Pairing of 7 active neutrons in the orbits above ²⁰⁸Pb: quasi-spin bounds

Above a frozen core, the model keeps three levels (g9/2, i11/2, j15/2) at ε = 0, 0.8, 1.4 MeV, with room for 5, 6, 8 time-reversed pairs. Of the 7 neutrons, one in j15/2 stays unpaired (seniority 1), and its fixed energy 1.4 is left out. With p_j pairs in level j, and S₊ = Σ S_j₊ creating a pair in any state,
H = 1.6 p₂ + 2.8 p₃ − G S₊S₋, G = 0.2 MeV.
Bound the lowest energy E in this sector.

Bounds are rounded outwards (lower ones down, upper ones up), and the terms that go into them to the safe side. Gaps come from the printed numbers, unless stated otherwise.

Blocking leaves Ω = 5, 6, 7 places for 3 pairs. The levels are quasi-spins 5/2, 3, 7/2, with S_j₊S_j₋ = p_j(Ω_j − p_j + 1). The Fermi sea p = (3, 0, 0) gives E ≤ 0 − 0.2·(3·3) = −1.8. The total quasi-spin is ≤ 9, so its Casimir gives S₊S₋ ≤ 3·16 = 48 and E ≥ 0 − 0.2·48 = −9.6. The state φ that attains 48 fills each level to 1/6, and has energy (1/6)·29.2 − 9.6 ≤ −4.73.

Cooper pairs as bosons. Since p_j ≥ S_j₊S_j₋/Ω_j, Cauchy–Schwarz shows that each pair has at least the energy z, for any z < 0 with G Σ Ω_j/(2ε_j − z) ≤ 1. At z = −2.354 that sum is 0.2·(5/2.354 + 6/3.954 + 7/5.154) < 1, so E ≥ 3·(−2.354) ≥ −7.07.

Cauchy–Schwarz. With weights w = 0.34, 0.35, 0.31 of sum 1, S₊S₋ ≤ Σ S_j₊S_j₋/w_j, so H ≥ Σ f_j(p_j) with convex f_j:
f₁ = −(0.2/0.34) p(6 − p), increments −2.94, −1.76, −0.59, 0.59, 1.76
f₂ = 1.6 p − (0.2/0.35) p(7 − p), increments −1.83, −0.69, 0.46, 1.60, 2.74, 3.89
f₃ = 2.8 p − (0.2/0.31) p(8 − p), increments −1.72, −0.43, 0.86, 2.15, 3.45, 4.74, 6.03
The 3 smallest increments end at −1.76 (next: −1.72) and give p = (2, 1, 0), so E ≥ −4.706 − 1.829 + 0 ≥ −6.54.

Two-level pieces. Write H as a sum of two pieces, each with one step of the spectrum and a share of G, so that E is at least the sum of their minima. With q pairs above level k, a piece is tridiagonal in q, for two quasi-spins that Perron–Frobenius makes maximal.
k | piece | quasi-spins | q | lowest ≥
1 | 1.6 q − 0.132 S₊S₋ | 5/2, 13/2 | 0 to 3 | −3.552
2 | 1.2 q − 0.068 S₊S₋ | 11/2, 7/2 | 0 to 3 | −2.440
Piece 1 has diagonal (−1.188, −1.172, −0.628, 0.444) and off-diagonal −0.132·(√117, √192, √165). Shifted by 3.552, its pivots are 2.36, 1.52, 0.720, 0.0011 > 0.
Piece 2 has diagonal (−1.836, −0.636, 0.836, 2.58) and off-diagonal −0.068·(√189, √240, √165). Shifted by 2.440, its pivots are 0.604, 0.357, 0.168, 0.48 > 0.
Summing both, E ≥ −5.992.

Barta. No off-diagonal element of H is positive, so E is at least the least local energy Hψ/ψ of any ψ > 0. With the amplitude Π x_j^p_j on each placement of the 3 pairs, Hψ/ψ = Σ 2ε_j p_j − G[3 + (Σ p_j/x_j)(Σ (Ω_j − p_j) x_j)]. For x = 1, 0.595, 0.457, the five lowest of the 10 fillings p and the highest are
(0, 3, 0): 4.8 − 0.2·(3 + 5.04202·9.984) ≥ −5.868
(3, 0, 0): 0 − 0.2·(3 + 3·8.769) ≥ −5.862
(0, 0, 3): 8.4 − 0.2·(3 + 6.5646·10.398) ≥ −5.852
(0, 2, 1): 6 − 0.2·(3 + 5.5496·10.122) ≥ −5.835
(0, 1, 2): 7.2 − 0.2·(3 + 6.0571·10.26) ≥ −5.830
(1, 0, 2): 5.6 − 0.2·(3 + 5.3764·9.855) ≥ −5.597
So E ≥ −5.868.

The projected BCS state (S₁₊ + 0.6 S₂₊ + 0.45 S₃₊)³|blocked⟩/3! has a squared norm of about 80.9, the t³ coefficient of (1 + t)⁵ (1 + 0.36 t)⁶ (1 + 0.2025 t)⁷. It has ⟨p⟩ ≈ 1.62, 0.822, 0.561 and, from unrounded values, Σ 2ε_j⟨p_j⟩ ≤ 2.88665 and ⟨S₊S₋⟩ ≥ 43.03289, so E ≤ 2.88665 − 0.2·43.03289 ≤ −5.7199. Barta's least and greatest local energies Hψ/ψ for a converged ψ > 0 (10 components, 9 ms) give −5.7208 ≤ E ≤ −5.7207, with ⟨p⟩ ≈ 1.62, 0.816, 0.560. That upper bound is a gain of 3.9207 MeV on the sea, of which this projected state misses 0.020%.

The column G = 0.2 gives the gap from each lower bound above to −5.7207, as a share of that gain. The other two use their own gains, and retuned, unrounded bounds.
method | G = 0.05 | G = 0.2 | G = 0.8 | time
Casimir | 923% | 99% | 17% | <1 ms
bosons | 200% | 34% | 13% | 40 ms
Cauchy–Schwarz | 1.8% | 21% | 18% | 30 ms
two-level pieces | 43% | 6.9% | 0.30% | 8 ms
Barta | 43% | 3.8% | 0.13% | 10 ms